LiH₂³⁺ as an unsymmetric line: a lower bound from the local energy of a Jastrow function, built term by term from a shortlist

Two electrons move around these fixed nuclei, with positions (x, y, z) in bohr:
  1: charge 3 at (0, 0, 0.005)
  2: charge 1 at (0, 0, 0.365)
  3: charge 1 at (0, 0, −0.499)
E is the ground-state energy. In atomic units, without the constant repulsion between the nuclei, H = −∇²/2 + V, where ∇ acts on the coordinates of both electrons, u is the distance between them, and V is 1/u plus the sum over electrons and nuclei of −(charge)/(distance). Write Δ for ∇².
A variational calculation with many Gaussians gives −15.077, a little above E (computed). The task is to prove a lower bound without a basis set.

Terms that are alike share a coefficient, and are written as sums:
  Σ is over all the nuclei
  Σ_A is over nucleus 1
  Σ_B is over nucleus 2
  Σ_C is over nucleus 3
  Σ_L is over the pair (1, 3), 0.50 apart
  Σ_M is over the pair (2, 3), 0.86 apart
  Σ_T is over the triple (1, 2, 3)
Inside a sum, a, b and d are an electron's distances from the first, second and third nucleus. So |∇a| = 1 and Δa = 2/a, and c = ∇a·∇b is the cosine of the angle between the directions to the two nuclei. Also r² = x² + y² + z². A term for one electron stands for its sum over both.
Terms for both electrons depend on u and, inside a sum, on the electrons' distances a₁ and a₂ from the nucleus, on Hylleraas's coordinates s = a₁ + a₂ and t = a₁ − a₂, and on the scalar product h of their positions measured from it. In those terms p = a₁a₂, and c is instead h/p, the cosine of the angle between the electrons. Then
  |∇s|² = 2, |∇t|² = 2, |∇u|² = 2, |∇h|² = (s² + t²)/2, ∇s·∇t = 0, ∇s·∇u = s(1 − c)/u, ∇s·∇h = sc, ∇t·∇u = t(1 + c)/u, ∇t·∇h = −tc, ∇u·∇h = −u, Δs = 2s/p, Δt = −2t/p, Δu = 4/u, Δh = 0.
They may also use v = z/√(0.2 + r²) and w = z/(0.2 + r²), with a subscript for the electron.

The local energy of φ = exp(−S) is
  W = Hφ/φ = V + ΔS/2 − |∇S|²/2.
For any state ψ, integration by parts gives ⟨ψ|H − W|ψ⟩ = ∫|∇ψ − ψ∇φ/φ|²/2 ≥ 0, so E ≥ inf W (Barta's inequality). Here S must be finite inside the region. It may have cusps, but no kink across a surface, which would add a delta function to W. W is concave in the coefficients of S, so optimizing them is a convex problem with one constraint for each configuration, and only a few constraints are active. Adding a multiple of f to S changes W at the rate Δf/2 − ∇S·∇f. It can raise the best bound by at most its coefficient times the sum of these rates, weighted by the active constraints' Lagrange multipliers. Limits are for ε → 0⁺. Where W diverges, the constraint is that its leading coefficient is not negative, and the rates are those of that coefficient. The rates use the printed coefficients. Multipliers and optimized values are only computed. The multipliers add up to 1, apart from those where W diverges, and negligible ones are left out. “Proved” means that W ≥ the bound was verified for all configurations by interval arithmetic on boxes, with 1/r as a coordinate far away, and with each pole bounded through its coefficient. In six dimensions that is costly, so only the last S is proved. To keep it affordable, the optimization holds the coefficient of each pole at a nucleus above 0.036, and that of 1/u above 0.15. The proved bound is rounded down, and the gaps and the final percentage come from the printed energies.

Start with S = α Σ_A(a) + β Σ_B(a) + γ Σ_C(a), a product of orbitals on all the nuclei. W's poles at the nuclei must not be negative, so α ≥ 3, β ≥ 1 and γ ≥ 1. But far away all the ∇a are parallel, so |∇S|² tends to at least 50, and the best bound is only −25. S needs each cusp only near its own nucleus.

The first new term comes from a scan of logarithms and reciprocals of sums over the nuclei, with constants sized from the charges and the variational calculation. Every candidate in turn is added, with all the coefficients roughly optimized, and one is picked by how much of the gap to the computed E it closes, with a penalty for its length. The other candidates shown are sampled afterwards, favouring those that gain, but leaving out any that beat it or nearly tie.

Round 1. About 160 candidates are tried for a term δf, including these:
  f = ln(2 Σ_A(exp(−3a)) + Σ_B(exp(−3a)) + Σ_C(exp(−3a))).
  f = ln(Σ(exp(−4a))), for which, with m for the sum, ∇m = Σ((−4 exp(−4a))∇a), Δm = Σ((16 − 8/a) exp(−4a)) and Δf = Δm/m − |∇m|²/m².
  f = ln(Σ(exp(−2.5a))), for which, with m for the sum, ∇m = Σ((−2.5 exp(−2.5a))∇a), Δm = Σ((6.25 − 5/a) exp(−2.5a)) and Δf = Δm/m − |∇m|²/m².
With all the coefficients optimized again:
  f | best δ | bound
  ln(2 Σ_A(exp(−3a)) + Σ_B(exp(−3a)) + Σ_C(exp(−3a))) | −0.47 | −16.1
  ln(Σ(exp(−4a))) | −0.25 | −16.3
  ln(Σ(exp(−2.5a))) | −0.56 | −16.4
Keep ln(2 Σ_A(exp(−3a)) + Σ_B(exp(−3a)) + Σ_C(exp(−3a))), so that S = α Σ_A(a) + β Σ_B(a) + γ Σ_C(a) + δ ln(2 Σ_A(exp(−3a)) + Σ_B(exp(−3a)) + Σ_C(exp(−3a))).
Refined further, the optimum has δ ≈ −0.476, γ ≈ 0.126, β ≈ 0.222 and α ≈ 1.92, and before rounding gives inf W ≈ −16.13 (computed), which leaves a gap of 1.1 to the computed E.
At the optimum, the active constraints are:
  (1) electron 1 at (−0.33, 0, −0.18), 0.38 from nucleus 1; electron 2 at (0.36, 0, 0.14), 0.38 from nucleus 1; u ≈ 0.76: multiplier 0.95
  (2) electron 1 at (0.34, 0, 0.15), 0.37 from nucleus 1; electron 2 at (−0.32, 0, −0.18), 0.37 from nucleus 1; u ≈ 0.74: multiplier 0.05
  (3) electron 1 at (ε, 0, 0.005), on nucleus 1; electron 2 at (4.4, 0, −0.7), 4.4 from nucleus 3; u ≈ 4.5: εW → α − 2.34δ − 3 (to three digits), multiplier 1.4
  (4) electron 1 at (ε, 0, 0.365), on nucleus 2; electron 2 at (2.48, 0, −2.06), 2.9 from nucleus 3; u ≈ 3.5: εW → β − 1.71δ − 1 (to three digits), multiplier 1

Later terms often gain nothing until others are there, so a larger search, which is not shown, first makes a shortlist. From about 290 simple terms, sized in the same way, it adds many to S, picking each to reduce the mean square of W's shortfall below a goal near the computed E. It then drops the least useful of them until nine are left, and repeats the adding and dropping twice more.
The later rounds go back to the S of round 1, and only decide in what order to add these terms, and when to stop. Each optimizes roughly with every unused one, then fully with the three that look best, and keeps the best of those. Their pairs are tried too, and the best pair is kept instead if it does clearly better and none of the three gains much alone. Only then are the pairs shown, without near-ties. A few other terms are drawn at random for comparison. They are never kept, and are left out if they nearly tie with the best of the three, or beat it.

Round 2. The shortlist has nine candidates for a term ηf, and these look best:
  f = ln(0.5 + u), Δf = 4/(u(0.5 + u)) − 2/(0.5 + u)².
  f = Σ_A(u²/(2 + s)), Δf = Σ_A(12/(2 + s) − 4s(1 − c)/(2 + s)² − 2su²/(p(2 + s)²) + 4u²/(2 + s)³).
  f = Σ_A(u²/(0.3 + s)), Δf = Σ_A(12/(0.3 + s) − 4s(1 − c)/(0.3 + s)² − 2su²/(p(0.3 + s)²) + 4u²/(0.3 + s)³).
Others, for comparison:
  f = Σ_A(h/(0.3 + s)³), Δf = Σ_A(−6hs/(p(0.3 + s)⁴) − 6sc/(0.3 + s)⁴ + 24h/(0.3 + s)⁵).
  f = ln(0.2 Σ_A(exp(−2.5a)) + Σ_B(exp(−2.5a)) + Σ_C(exp(−2.5a))).
With all the coefficients optimized again:
  f | rates at (1), (2), (3), (4) | weighted sum | best η | bound
  ln(0.5 + u) | −3.8, −3.8, 0, 0 | −3.8 | −0.14 | −15.83
  Σ_A(u²/(2 + s)) | −1.7, −1.6, −0.48, 0 | −2.4 | −0.087 | −16.00
  Σ_A(u²/(0.3 + s)) | −4.9, −4.8, −0.88, 0 | −6.1 | −0.041 | −15.97
  Σ_A(h/(0.3 + s)³) | 2.1, 2.3, 0, 0 | 2.1 | 0.11 | −15.94
  ln(0.2 Σ_A(exp(−2.5a)) + Σ_B(exp(−2.5a)) + Σ_C(exp(−2.5a))) | 3.8, 3.2, −0.56, −2.1 | 0.89 | no gain (meaning under about 1% of what is left to gain)
Keep ln(0.5 + u), so that S = α Σ_A(a) + β Σ_B(a) + γ Σ_C(a) + δ ln(2 Σ_A(exp(−3a)) + Σ_B(exp(−3a)) + Σ_C(exp(−3a))) + η ln(0.5 + u).
Refined further, the optimum has η ≈ −0.139, δ ≈ −0.532, γ ≈ 0.0651, β ≈ 0.126 and α ≈ 1.85, and before rounding gives inf W ≈ −15.83 (computed), which leaves a gap of 0.75.
At the optimum, the active constraints are:
  (1) electron 1 at (0.12, 0, −0.12), 0.17 from nucleus 1; electron 2 at (1.19, 0, −0.5), 1.2 from nucleus 3; u ≈ 1.1: multiplier 0.6
  (2) electron 1 at (0.13, 0, 0.12), 0.17 from nucleus 1; electron 2 at (1.38, 0, 0.26), 1.4 from nuclei 1 and 2; u ≈ 1.3: multiplier 0.32
  (3) electron 1 at (−0.16, 0, 0.22), 0.22 from nucleus 2; electron 2 at (0.2, 0, −0.24), 0.32 from nucleus 1; u ≈ 0.58: multiplier 0.08
  (4) electron 1 at (ε, 0, 0.365), on nucleus 2; electron 2 at (1/ε, 0, 0.3/ε), far away: εW → β − 1.71δ − 1 (to three digits), multiplier 1.3

Round 3. The shortlist has eight candidates for a term ζf, and these look best:
  f = Σ_A(t²/(0.5 + u)), Δf = Σ_A(4/(0.5 + u) − 4t²/(p(0.5 + u)) − 4t²(2 + c)/(u(0.5 + u)²) + 4t²/(0.5 + u)³).
  f = Σ_A(t²/(1 + u)), Δf = Σ_A(4/(1 + u) − 4t²/(p(1 + u)) − 4t²(2 + c)/(u(1 + u)²) + 4t²/(1 + u)³).
  f = ln(Σ(1/(0.2 + a))), for which, with m for the sum, ∇m = Σ((−1/(0.2 + a)²)∇a), Δm = Σ(2/(0.2 + a)³ − 2/(a(0.2 + a)²)) and Δf = Δm/m − |∇m|²/m².
Others, for comparison:
  f = Σ_A(ln(0.03 + a²)), Δf = Σ_A(6/(0.03 + a²) − 4a²/(0.03 + a²)²).
  f = (w₁ − w₂)²/(0.5 + u).
With all the coefficients optimized again:
  f | rates at (1), (2), (3), (4) | weighted sum | best ζ | bound
  Σ_A(t²/(0.5 + u)) | −7.6, −7.9, 1.8, 0 | −6.9 | −0.054 | −15.596
  Σ_A(t²/(1 + u)) | −5.7, −6.0, 1.2, 0 | −5.2 | −0.087 | −15.600
  ln(Σ(1/(0.2 + a))) | 0.82, −0.016, −1.2, −3.2 | −3.8 | −0.033 | −15.750
  Σ_A(ln(0.03 + a²)) | 10, 11, −1.5, 0 | 9.4 | 0.012 | −15.760
  (w₁ − w₂)²/(0.5 + u) | 3.8, 1.6, −62, 0 | −2.2 | no gain
Keep Σ_A(t²/(0.5 + u)), so that S = α Σ_A(a) + β Σ_B(a) + γ Σ_C(a) + δ ln(2 Σ_A(exp(−3a)) + Σ_B(exp(−3a)) + Σ_C(exp(−3a))) + η ln(0.5 + u) + ζ Σ_A(t²/(0.5 + u)).
Refined further, the optimum has ζ ≈ −0.0526, η ≈ −0.192, δ ≈ −0.499, γ ≈ 0.117, β ≈ 0.183 and α ≈ 1.87, and before rounding gives inf W ≈ −15.6 (computed), which leaves a gap of 0.52.
At the optimum, the active constraints are:
  (1) electron 1 at (−0.237, 0, −0.107), 0.26 from nucleus 1; electron 2 at (0.92/ε, 0, 0.39/ε), far away: multiplier 0.52
  (2) electron 1 at (0.16, 0, 0.22), 0.22 from nucleus 2; electron 2 at (0.21, 0, −0.25), 0.33 from nuclei 1 and 3; u ≈ 0.47: multiplier 0.43
  (3) electron 1 at (0.16, 0, −0.03), 0.16 from nucleus 1; electron 2 at (0.62, 0, −0.23), 0.66 from nucleus 1; u ≈ 0.50: multiplier 0.05
  (4) electron 1 at (ε, 0, 0.365), on nucleus 2; electron 2 at (0.9/ε, 0, −0.5/ε), far away: εW → β − 1.71δ − 1 (to three digits), multiplier 0.82
  (5) electron 1 at (ε², 0, 0.005), on nucleus 1; electron 2 at (0.7ε, 0, 0.005 − 0.7ε), on nucleus 1; u → 0: ε²W → α − 2.34δ − 3 (to three digits), multiplier 1

Round 4. The shortlist has seven candidates for a term κf, and these look best:
  f = ln(Σ(1/(0.2 + a))).
  f = Σ_A(u²/(2 + s)).
  f = Σ_A(ln(0.5 + s)), Δf = Σ_A(2s/(p(0.5 + s)) − 2/(0.5 + s)²).
Another, for comparison:
  f = Σ_C(ln(0.3 + a)), Δf = Σ_C(2/(a(0.3 + a)) − 1/(0.3 + a)²).
With all the coefficients optimized again:
  f | rates at (1), (2), (3), (4), (5) | weighted sum | best κ | bound
  ln(Σ(1/(0.2 + a))) | 1.5, −0.95, 1.6, −3.2, −3.0 | −5.2 | −0.027 | −15.52
  Σ_A(u²/(2 + s)) | −11, 0.78, 2.2, 0, 0 | −5.3 | −0.026 | −15.53
  Σ_A(ln(0.5 + s)) | 0, 0.27, 0.13, 0, 2.0 | 2.1 | 0.11 | −15.48
  Σ_C(ln(0.3 + a)) | 1.4, 2.3, −0.20, 0, 0 | 1.7 | 0.039 | −15.56
Keep Σ_A(ln(0.5 + s)), so that S = α Σ_A(a) + β Σ_B(a) + γ Σ_C(a) + δ ln(2 Σ_A(exp(−3a)) + Σ_B(exp(−3a)) + Σ_C(exp(−3a))) + η ln(0.5 + u) + ζ Σ_A(t²/(0.5 + u)) + κ Σ_A(ln(0.5 + s)).
Refined further, the optimum has κ ≈ 0.111, ζ ≈ −0.119, η ≈ −0.203, δ ≈ −0.423, γ ≈ 0.223, β ≈ 0.317 and α ≈ 1.83, and before rounding gives inf W ≈ −15.48 (computed), which leaves a gap of 0.40.
At the optimum, the active constraints are:
  (1) electron 1 at (0.31, 0, 0.1), 0.32 from nucleus 1; electron 2 at (−0.33, 0, −0.15), 0.36 from nucleus 1; u ≈ 0.69: multiplier 0.41
  (2) electron 1 at (0.135, 0, −0.013), 0.14 from nucleus 1; electron 2 at (0.413, 0, −0.247), 0.48 from nuclei 1 and 3; u ≈ 0.36: multiplier 0.35
  (3) electron 1 at (0, 0, 0.49), 0.13 from nucleus 2; electron 2 at (0, 0, −1/ε), far away: multiplier 0.12
  (4) electron 1 at (0.03, 0, 0.51), 0.15 from nucleus 2; electron 2 at (0.26, 0, −0.17), 0.31 from nucleus 1; u ≈ 0.72: multiplier 0.12

Round 5. The shortlist has six candidates for a term νf, and these look best:
  f = Σ_M(ab/(a + b)), Δf = Σ_M(2a/(b(a + b)) + 2b/(a(a + b)) + 2c/(a + b) − 2a(2 + c)/(a + b)² − 2b(2 + c)/(a + b)² + 4ab(1 + c)/(a + b)³).
  f = Σ_A(t²/(1 + u)).
  f = Σ_A(u²/(2 + s)).
Others, for comparison:
  f = z/(0.3 + r²), Δf = 8r²z/(0.3 + r²)³ − 10z/(0.3 + r²)².
  f = ln(Σ_A(exp(−6a)) + 2 Σ_B(exp(−6a)) + Σ_C(exp(−6a))).
With all the coefficients optimized again:
  f | rates at (1), (2), (3), (4) | weighted sum | best ν | bound
  Σ_M(ab/(a + b)) | −0.93, −0.92, 0.82, 1.7 | −0.40 | −0.12 | −15.445
  Σ_A(t²/(1 + u)) | 1.2, −2.0, 4.3, 0.83 | 0.41 | 0.053 | −15.456
  Σ_A(u²/(2 + s)) | −1.3, 2.2, −9.6, −0.80 | −1.0 | −0.014 | −15.467
  z/(0.3 + r²) | 1.1, 5.3, −6.2, 0.36 | 1.6 | 0.011 | −15.464
  ln(Σ_A(exp(−6a)) + 2 Σ_B(exp(−6a)) + Σ_C(exp(−6a))) | 12, −2.3, −0.86, −12 | 2.6 | 0.015 | −15.455
Keep Σ_M(ab/(a + b)), so that S = α Σ_A(a) + β Σ_B(a) + γ Σ_C(a) + δ ln(2 Σ_A(exp(−3a)) + Σ_B(exp(−3a)) + Σ_C(exp(−3a))) + η ln(0.5 + u) + ζ Σ_A(t²/(0.5 + u)) + κ Σ_A(ln(0.5 + s)) + ν Σ_M(ab/(a + b)).
Refined further, the optimum has ν ≈ −0.119, κ ≈ 0.134, ζ ≈ −0.134, η ≈ −0.208, δ ≈ −0.453, γ ≈ 0.267, β ≈ 0.381 and α ≈ 1.71, and before rounding gives inf W ≈ −15.45 (computed), which leaves a gap of 0.37.
At the optimum, the active constraints with the largest multipliers, apart from those where W diverges, are:
  (1) electron 1 at (0.34, 0, 0.07), 0.35 from nucleus 1; electron 2 at (−0.35, 0, −0.16), 0.39 from nucleus 1; u ≈ 0.73: multiplier 0.37
  (2) electron 1 at (0.24, 0, 0.2), 0.29 from nucleus 2; electron 2 at (0.29, 0, −0.26), 0.38 from nucleus 3; u ≈ 0.46: multiplier 0.25
  (3) electron 1 at (0.12, 0, −0.02), 0.12 from nucleus 1; electron 2 at (0.38, 0, −0.23), 0.45 from nucleus 1; u ≈ 0.33: multiplier 0.2
  (4) electron 1 at (0.38, 0, −0.04), 0.38 from nucleus 1; electron 2 at (−1/ε, 0, 0.1/ε), far away: multiplier 0.11

Round 6. The shortlist has five candidates for a term τf, and these look best:
  f = Σ_A(u²/(2 + s)).
  f = ln(Σ(1/(0.2 + a))).
  f = Σ_A(u²/(0.3 + s)).
Others, for comparison:
  f = Σ_A(h/(2 + s)³), Δf = Σ_A(−6hs/(p(2 + s)⁴) − 6sc/(2 + s)⁴ + 24h/(2 + s)⁵).
  f = Σ_B(t²u/(2 + s)³), Δf = Σ_B(4t²(2 + c)/(u(2 + s)³) + 4u/(2 + s)³ − 4t²u/(p(2 + s)³) + 6st²(c − 1)/(u(2 + s)⁴) − 6st²u/(p(2 + s)⁴) + 24t²u/(2 + s)⁵).
  f = Σ_L(a/(0.1 + b)), Δf = Σ_L(2/(a(0.1 + b)) − 2a/(b(0.1 + b)²) − 2c/(0.1 + b)² + 2a/(0.1 + b)³).
With all the coefficients optimized again:
  f | best τ | bound
  Σ_A(u²/(2 + s)) | −0.016 | −15.43
  ln(Σ(1/(0.2 + a))) | −0.089 | −15.37
  Σ_A(u²/(0.3 + s)) | −0.0085 | −15.44
  Σ_A(h/(2 + s)³) | no gain
  Σ_B(t²u/(2 + s)³) | no gain
  Σ_L(a/(0.1 + b)) | no gain
Keep ln(Σ(1/(0.2 + a))), so that S = α Σ_A(a) + β Σ_B(a) + γ Σ_C(a) + δ ln(2 Σ_A(exp(−3a)) + Σ_B(exp(−3a)) + Σ_C(exp(−3a))) + η ln(0.5 + u) + ζ Σ_A(t²/(0.5 + u)) + κ Σ_A(ln(0.5 + s)) + ν Σ_M(ab/(a + b)) + τ ln(Σ(1/(0.2 + a))).
Refined further, the optimum has τ ≈ −0.0897, ν ≈ −0.761, κ ≈ 0.192, ζ ≈ −0.16, η ≈ −0.203, δ ≈ −0.494, γ ≈ 0.522, β ≈ 0.71 and α ≈ 1.28, and before rounding gives inf W ≈ −15.371 (computed), which leaves a gap of 0.29.
At the optimum, the active constraints with the largest multipliers, apart from those where W diverges, are:
  (1) electron 1 at (0.24, 0, 0.27), 0.26 from nucleus 2; electron 2 at (0.38, 0, −0.32), 0.42 from nucleus 3; u ≈ 0.61: multiplier 0.7
  (2) electron 1 at (0.06, 0, −0.04), 0.075 from nucleus 1; electron 2 at (0.34, 0, −0.29), 0.40 from nucleus 3; u ≈ 0.38: multiplier 0.1
  (3) electron 1 at (0.52, 0, −0.12), 0.53 from nucleus 1; electron 2 at (−0.52, 0, −0.12), 0.53 from nucleus 1; u ≈ 1.0: multiplier 0.07
  (4) electron 1 at (0, 0, 0.58), 0.22 from nucleus 2; electron 2 at (0, 0, −1/ε), far away: multiplier 0.06

Round 7. The shortlist has four candidates for a term ξf, and these look best:
  f = (v₁ − v₂)²/(0.5 + u).
  f = Σ_A(u²/(0.3 + s)).
  f = Σ_A(t²/(1 + u)).
Others, for comparison:
  f = Σ_T(1/(a + b + d)).
  f = Σ(ln(0.5 + s)), Δf = Σ(2s/(p(0.5 + s)) − 2/(0.5 + s)²).
  f = Σ_B(u²/(2 + s)³), Δf = Σ_B(12/(2 + s)³ − 12s(1 − c)/(2 + s)⁴ − 6su²/(p(2 + s)⁴) + 24u²/(2 + s)⁵).
With all the coefficients optimized again:
  f | best ξ | bound
  (v₁ − v₂)²/(0.5 + u) | −0.0080 | −15.331
  Σ_A(u²/(0.3 + s)) | 0.0066 | −15.368
  Σ_A(t²/(1 + u)) | 0.10 | −15.359
  Σ_T(1/(a + b + d)) | 0.028 | −15.361
  Σ(ln(0.5 + s)) | no gain
  Σ_B(u²/(2 + s)³) | 0.16 | −15.363
Keep (v₁ − v₂)²/(0.5 + u), so that S = α Σ_A(a) + β Σ_B(a) + γ Σ_C(a) + δ ln(2 Σ_A(exp(−3a)) + Σ_B(exp(−3a)) + Σ_C(exp(−3a))) + η ln(0.5 + u) + ζ Σ_A(t²/(0.5 + u)) + κ Σ_A(ln(0.5 + s)) + ν Σ_M(ab/(a + b)) + τ ln(Σ(1/(0.2 + a))) + ξ(v₁ − v₂)²/(0.5 + u).
Refined further, the optimum has ξ ≈ −0.00776, τ ≈ −0.0926, ν ≈ −0.76, κ ≈ 0.236, ζ ≈ −0.186, η ≈ −0.213, δ ≈ −0.478, γ ≈ 0.535, β ≈ 0.712 and α ≈ 1.26, and before rounding gives inf W ≈ −15.331 (computed), which leaves a gap of 0.25.
At the optimum, the active constraints with the largest multipliers, apart from those where W diverges, are:
  (1) electron 1 at (0.46, 0, −0.09), 0.47 from nucleus 1; electron 2 at (−0.46, 0, −0.1), 0.47 from nucleus 1; u ≈ 0.92: multiplier 0.485
  (2) electron 1 at (0.21, 0, 0.27), 0.23 from nucleus 2; electron 2 at (0.4, 0, −0.28), 0.46 from nucleus 3; u ≈ 0.58: multiplier 0.17
  (3) electron 1 at (0.05, 0, 0.5), 0.14 from nucleus 2; electron 2 at (0.45, 0, −0.25), 0.51 from nucleus 3; u ≈ 0.85: multiplier 0.13
  (4) electron 1 at (0.06, 0, 0.07), 0.088 from nucleus 1; electron 2 at (0.27, 0, 0.25), 0.29 from nucleus 2; u ≈ 0.28: multiplier 0.12

Round 8. The shortlist has three candidates for a term θf:
  f = Σ_A(t²/(1 + u)).
  f = Σ_A(u²/(0.3 + s)).
  f = Σ_A(u²/(2 + s)).
Others, for comparison:
  f = Σ(t²/(0.3 + s)), Δf = Σ(4/(0.3 + s) − 4t²/(p(0.3 + s)) − 2st²/(p(0.3 + s)²) + 4t²/(0.3 + s)³).
  f = u/(0.5 + u), Δf = 4/(u(0.5 + u)) − 8/(0.5 + u)² + 4u/(0.5 + u)³.
With all the coefficients optimized again:
  f | best θ | bound
  Σ_A(t²/(1 + u)) | 0.15 | −15.305
  Σ_A(u²/(0.3 + s)) | no gain
  Σ_A(u²/(2 + s)) | −0.024 | −15.325
  Σ(t²/(0.3 + s)) | 0.0059 | −15.326
  u/(0.5 + u) | no gain
Keep Σ_A(t²/(1 + u)), so that S = α Σ_A(a) + β Σ_B(a) + γ Σ_C(a) + δ ln(2 Σ_A(exp(−3a)) + Σ_B(exp(−3a)) + Σ_C(exp(−3a))) + η ln(0.5 + u) + ζ Σ_A(t²/(0.5 + u)) + κ Σ_A(ln(0.5 + s)) + ν Σ_M(ab/(a + b)) + τ ln(Σ(1/(0.2 + a))) + ξ(v₁ − v₂)²/(0.5 + u) + θ Σ_A(t²/(1 + u)).
Refined further, the optimum has θ ≈ 0.157, ξ ≈ −0.0106, τ ≈ −0.0944, ν ≈ −0.61, κ ≈ 0.109, ζ ≈ −0.254, η ≈ −0.212, δ ≈ −0.468, γ ≈ 0.442, β ≈ 0.595 and α ≈ 1.47, and before rounding gives inf W ≈ −15.305 (computed), which leaves a gap of 0.23.

Round 9. The shortlist has two candidates for a term ωf:
  f = Σ_A(u²/(2 + s)).
  f = Σ_A(u²/(0.3 + s)).
Others, for comparison:
  f = Σ_B(a²/(0.3 + a)), Δf = Σ_B(6/(0.3 + a) − 6a/(0.3 + a)² + 2a²/(0.3 + a)³).
  f = Σ(h²/(2 + s)⁴), Δf = Σ((s² + t²)/(2 + s)⁴ − 8h²s/(p(2 + s)⁵) − 16hsc/(2 + s)⁵ + 40h²/(2 + s)⁶).
With all the coefficients optimized again:
  f | best ω | bound
  Σ_A(u²/(2 + s)) | −0.033 | −15.281
  Σ_A(u²/(0.3 + s)) | −0.011 | −15.293
  Σ_B(a²/(0.3 + a)) | no gain
  Σ(h²/(2 + s)⁴) | no gain
Keep Σ_A(u²/(2 + s)), so that S = α Σ_A(a) + β Σ_B(a) + γ Σ_C(a) + δ ln(2 Σ_A(exp(−3a)) + Σ_B(exp(−3a)) + Σ_C(exp(−3a))) + η ln(0.5 + u) + ζ Σ_A(t²/(0.5 + u)) + κ Σ_A(ln(0.5 + s)) + ν Σ_M(ab/(a + b)) + τ ln(Σ(1/(0.2 + a))) + ξ(v₁ − v₂)²/(0.5 + u) + θ Σ_A(t²/(1 + u)) + ω Σ_A(u²/(2 + s)).
Refined further, the optimum has ω ≈ −0.0327, θ ≈ 0.258, ξ ≈ −0.0135, τ ≈ −0.0961, ν ≈ −0.67, κ ≈ 0.085, ζ ≈ −0.326, η ≈ −0.203, δ ≈ −0.474, γ ≈ 0.465, β ≈ 0.63 and α ≈ 1.46, and before rounding gives inf W ≈ −15.281 (computed), which leaves a gap of 0.20.
The search went on, but no later round gained much, so the rest of the shortlist is left unused.

With the coefficients rounded one at a time, optimizing the rest again, and with room left for the interval arithmetic,
  S = 1.458 Σ_A(a) + 0.629 Σ_B(a) + 0.463 Σ_C(a) − 0.475 ln(2 Σ_A(exp(−3a)) + Σ_B(exp(−3a)) + Σ_C(exp(−3a))) − 0.2 ln(0.5 + u) − 0.33 Σ_A(t²/(0.5 + u)) + 0.08 Σ_A(ln(0.5 + s)) − 0.68 Σ_M(ab/(a + b)) − 0.1 ln(Σ(1/(0.2 + a))) − 0.013(v₁ − v₂)²/(0.5 + u) + 0.26 Σ_A(t²/(1 + u)) − 0.03 Σ_A(u²/(2 + s))
is proved to give E ≥ −15.3. Without the electrons' repulsion the energy would be −17.142 (computed), so the bound recovers about 89% of what the repulsion adds.